The first electron miniband of a CdTe/CdMgTe superlattice with six layers in 13.5 nm

At zero in-plane momentum, an electron's envelope u(z) has H = −(d/dz) p (d/dz) + V, with p = (38.1/m) meV nm² for a relative mass m. These model layers repeat without end:

layer | material | d (nm) | V (meV) | m
1 | Cd0.7Mg0.3Te | 1.5 | 360 | 0.12
2 | CdTe | 3.5 | 0 | 0.1
3 | Cd0.7Mg0.3Te | 1 | 360 | 0.12
4 | CdTe | 2.5 | 0 | 0.1
5 | Cd0.7Mg0.3Te | 2 | 360 | 0.12
6 | CdTe | 3 | 0 | 0.1

Enclose miniband 1 for all Bloch vectors, in meV.

All bounds are rounded outwards (lower ones down, upper ones up). Widths, gaps and percentages come from the printed bounds.

A free (Neumann) cut lets u jump, so it can only lower the levels. A hard (Dirichlet) one forces u = 0, and can only raise them. Neither leaves any dependence on the Bloch vector. Cutting all six interfaces leaves boxes with levels V + p(jπ/d)², from j = 0 if free and j = 1 if hard. Here p ≈ 317.5, 381, 317.5, 381, 317.5, 381 and pπ²/d² ≈ 1393, 307, 3134, 602, 783, 418. Rounded outwards, the free levels start 0, 0 and the hard ones 307, 418.

Cutting through the middles of layers 1, 3 and 5 leaves three wells.

between layers | lowest free levels ≥ | lowest hard levels ≤
1 and 3 | 72.0, 328.6 | 164.0, 660.0
3 and 5 | 106.4 | 243.4
5 and 1 | 99.5 | 175.5

Sorted, these put miniband 1 in [72.0, 164.0] and miniband 2 above 99.5, which doesn't separate them.

Each level is certified by a count. A layer's solution with end values u and w gives ⟨H − E⟩ = a(u² + w²) − 2buw, where q = √(|E − V|/p), a = pq cot qd and b = pq/sin qd (hyperbolic if E < V). Adding these forms gives an exact Schur complement, a cyclic matrix in which neighbouring interfaces couple by −b (the last by +b if u is antiperiodic). So the levels below E number Σ ⌊qd/π⌋, over layers with E > V, plus that matrix's negative pivots (Wittrick–Williams).

By Floquet theory the bottom of miniband 1 is the first periodic level. At E = 86.6, with p and q unrounded in the later columns:

layer | E − V | q | qd | a | b
1 | −273.4 | 0.9280 | 1.392 | 333.44 | 156.13
2 | 86.6 | 0.4768 | 1.669 | −17.83 | 182.52
3 | −273.4 | 0.9280 | 0.928 | 403.80 | 276.13
4 | 86.6 | 0.4768 | 1.192 | 72.32 | 195.51
5 | −273.4 | 0.9280 | 1.856 | 309.38 | 94.41
6 | 86.6 | 0.4768 | 1.430 | 25.70 | 183.45

From the interface before layer 1, the diagonal is 359.14, 315.61, 385.97, 476.12, 381.70, 335.08 and the corner entry −183.45. These rounded entries have pivots 359, 248, 251, 173, 161, 3.6, of the same signs as the exact ones, so the count is 0 + 0 = 0 and the bottom is above 86.6.

The top of miniband 1 is the first antiperiodic level. At E = 92.4:

layer | E − V | q | qd | a | b
1 | −267.6 | 0.9181 | 1.377 | 331.120 | 157.090
2 | 92.4 | 0.4925 | 1.724 | −28.899 | 189.841
3 | −267.6 | 0.9181 | 0.918 | 402.059 | 276.927
4 | 92.4 | 0.4925 | 1.231 | 66.295 | 198.996
5 | −267.6 | 0.9181 | 1.836 | 306.689 | 95.370
6 | 92.4 | 0.4925 | 1.477 | 17.577 | 188.450

From the interface before layer 1, the diagonal is 348.697, 302.221, 373.160, 468.354, 372.984, 324.266 and the corner entry 188.450. These rounded entries have pivots 349, 231, 217, 116, 30.7, −5.7, of the same signs as the exact ones, so the count is 0 + 1 = 1 and the top is below 92.4.

Bisecting on the same count gives the levels for each choice of cut:

cut at | bottom ≥ | top ≤ | excess over the last row's width | time
every interface | 0 | 307 | 5295% | –
every barrier | 72.0 | 164.0 | 1517% | 0.2 s
middle of layer 1 only | 83.0 | 104.5 | 278% | 46 ms on average
middle of layer 2 only | 84.8 | 121.9 | 552% | –
middle of layer 3 only | 79.6 | 111.4 | 459% | –
middle of layer 4 only | 81.8 | 99.4 | 209% | –
middle of layer 5 only | 86.67 | 92.49 | 2.3% | –
middle of layer 6 only | 85.22 | 94.76 | 68% | –
no cut | 86.69 | 92.38 | – | 47 ms

The free cut in layer 3 loses about 7.1 at the bottom. Adding γu² just after it and subtracting γu² just before it changes nothing in the uncut crystal, but makes the bound 84.20 at γ = −38, 86.69 at γ = −75 and 60.83 at γ = −150 meV nm. These γ are chosen from the uncut crystal's edge state, as about half, once and twice its p(du/dz)/u ≈ −75.4 there.

With no cut, the bottom is also at most 86.70 and the top at least 92.37, so the width lies in [5.67, 5.69]. Miniband 2 starts in [122.08, 122.09], so the gap above lies in [29.70, 29.72].